Temple's inequality for the quantum Fredrickson–Andersen model on a tetrahedron

The bonds ⟨ij⟩ are 1–2, 1–3, 1–4, 2–3, 2–4, 3–4. Each site is 0 or 1 (excited, at energy δ), and at least one is excited. A site flips with amplitude −g times its number of excited neighbours. Enclose the lowest eigenvalue E₀ for
  (a) g = 1; δ = 2
  (b) g = 1; δ = 8
  (c) g = 1; δ = 6

Bounds on energies and overlaps are rounded outwards (lower ones down, upper ones up). Percentages come from the rounded numbers as printed.

(a) No off-diagonal element is positive, so by Perron–Frobenius some ground state is nonnegative and has every symmetry. Up to the site permutations (1 2 3 4) and (1 2), the amplitudes (with their weights) are ψ₁ on 1000 (4), ψ₂ on 1100 (6), ψ₃ on 1110 (4), ψ₄ on 1111 (1). The weight w counts the configurations that share an amplitude. H is symmetric for the squared norm Σ wψ², and ⟨H⟩ = Σ wψ(Hψ)/Σ wψ². On the amplitudes, H acts as
  (Hψ)₁ = 2ψ₁ − 3ψ₂
  (Hψ)₂ = −2ψ₁ + 4ψ₂ − 4ψ₃
  (Hψ)₃ = −6ψ₂ + 6ψ₃ − 3ψ₄
  (Hψ)₄ = −12ψ₃ + 8ψ₄

Delete row and column 2. What is left maps (1, 3, 5) to (2, 3, 4), so none of its levels is below the smallest entry-by-entry ratio of the second vector to the first (Barta). By interlacing, the second level of these equations is at least β = 4/5. Then ⟨(H − E₀)(H − β)⟩ ≥ 0 gives E₀ ≥ ⟨H⟩ − σ²/(β − ⟨H⟩), for a state of variance σ² with ⟨H⟩ < β (Temple), while E₀ ≤ ⟨H⟩.

ψ = (2, 3, 3, 4) has Hψ = (−5, −4, −12, −4), and
  ⟨ψ|ψ⟩ = 16 + 54 + 36 + 16 = 122
  ⟨ψ|Hψ⟩ = −40 − 72 − 144 − 16 = −272
  ⟨Hψ|Hψ⟩ = 100 + 96 + 576 + 16 = 788
So ⟨H⟩ = −272/122 = −136/61 ≤ −2.2295 and σ² = 788/122 − (272/122)² ≈ 1.4883. In terms of the three sums, Temple's bound is (β⟨ψ|Hψ⟩ − ⟨Hψ|Hψ⟩)/(β⟨ψ|ψ⟩ − ⟨ψ|Hψ⟩), so E₀ ≥ [(4/5)·(−272) − 788]/[(4/5)·122 + 272] = −419/154 ≥ −2.7208.

ψ = (6, 9, 11, 13) has Hψ = (−15, −20, −27, −28), and
  ⟨ψ|ψ⟩ = 144 + 486 + 484 + 169 = 1283
  ⟨ψ|Hψ⟩ = −360 − 1080 − 1188 − 364 = −2992
  ⟨Hψ|Hψ⟩ = 900 + 2400 + 2916 + 784 = 7000
So ⟨H⟩ = −2992/1283 ≤ −2.3320 and σ² = 7000/1283 − (2992/1283)² ≈ 0.0176. Then E₀ ≥ [(4/5)·(−2992) − 7000]/[(4/5)·1283 + 2992] ≥ −2.3377. This state's squared overlap with the ground state is at least (β − ⟨H⟩)/(β − E₀) (Eckart), and so by the lower bound at least 0.998.

Hence −2.3377 ≤ E₀ ≤ −2.3320, a gap of 0.13% of the trial energy's depth below the best unsymmetrized configuration (at 2). Numerically (uncertified) E₀ ≈ −2.33344, so the lower bound has 75% of the slack.

(b) Now
  (Hψ)₁ = 8ψ₁ − 3ψ₂
  (Hψ)₂ = −2ψ₁ + 16ψ₂ − 4ψ₃
  (Hψ)₃ = −6ψ₂ + 24ψ₃ − 3ψ₄
  (Hψ)₄ = −12ψ₃ + 32ψ₄

Delete row and column 1. What is left maps (4, 3, 2) to (52, 42, 28), so β = 13.

ψ = (4, 1, 0, 0) has Hψ = (29, 8, −6, 0), and
  ⟨ψ|ψ⟩ = 64 + 6 = 70
  ⟨ψ|Hψ⟩ = 464 + 48 = 512
  ⟨Hψ|Hψ⟩ = 3364 + 384 + 144 = 3892
So ⟨H⟩ = 512/70 = 256/35 ≤ 7.3143 and σ² = 3892/70 − (512/70)² ≈ 2.1012. Then E₀ ≥ [13·512 − 3892]/[13·70 − 512] = 1382/199 ≥ 6.9447.

ψ = (15, 4, 2, 1) has Hψ = (108, 26, 21, 8), and
  ⟨ψ|ψ⟩ = 900 + 96 + 16 + 1 = 1013
  ⟨ψ|Hψ⟩ = 6480 + 624 + 168 + 8 = 7280
  ⟨Hψ|Hψ⟩ = 46656 + 4056 + 1764 + 64 = 52540
So ⟨H⟩ = 7280/1013 ≤ 7.1866 and σ² = 52540/1013 − (7280/1013)² ≈ 0.2189. Then E₀ ≥ [13·7280 − 52540]/[13·1013 − 7280] ≥ 7.1489. This state's squared overlap with the ground state is at least 0.993.

Hence 7.1489 ≤ E₀ ≤ 7.1866, a gap of 4.6% of the trial energy's depth below the best unsymmetrized configuration (at 8). Numerically E₀ ≈ 7.1741, so the lower bound has 67% of the slack.

(c) Now
  (Hψ)₁ = 6ψ₁ − 3ψ₂
  (Hψ)₂ = −2ψ₁ + 12ψ₂ − 4ψ₃
  (Hψ)₃ = −6ψ₂ + 18ψ₃ − 3ψ₄
  (Hψ)₄ = −12ψ₃ + 24ψ₄

Delete row and column 1. What is left maps (1, 1, 1) to (8, 9, 12), so β = 8.

ψ = (4, 2, 1, 1) has Hψ = (18, 12, 3, 12), and
  ⟨ψ|ψ⟩ = 64 + 24 + 4 + 1 = 93
  ⟨ψ|Hψ⟩ = 288 + 144 + 12 + 12 = 456
  ⟨Hψ|Hψ⟩ = 1296 + 864 + 36 + 144 = 2340
So ⟨H⟩ = 456/93 = 152/31 ≤ 4.9033 and σ² = 2340/93 − (456/93)² ≈ 1.1197. Then E₀ ≥ [8·456 − 2340]/[8·93 − 456] = 109/24 ≥ 4.5416.

ψ = (15, 6, 3, 2) has Hψ = (72, 30, 12, 12), and
  ⟨ψ|ψ⟩ = 900 + 216 + 36 + 4 = 1156
  ⟨ψ|Hψ⟩ = 4320 + 1080 + 144 + 24 = 5568
  ⟨Hψ|Hψ⟩ = 20736 + 5400 + 576 + 144 = 26856
So ⟨H⟩ = 5568/1156 = 1392/289 ≤ 4.8167 and σ² = 26856/1156 − (5568/1156)² ≈ 0.0321. Then E₀ ≥ [8·5568 − 26856]/[8·1156 − 5568] = 2211/460 ≥ 4.8065. This state's squared overlap with the ground state is at least 0.996.

Hence 4.8065 ≤ E₀ ≤ 4.8167, a gap of 0.86% of the trial energy's depth below the best unsymmetrized configuration (at 6). Numerically E₀ ≈ 4.8149, so the lower bound has 82% of the slack.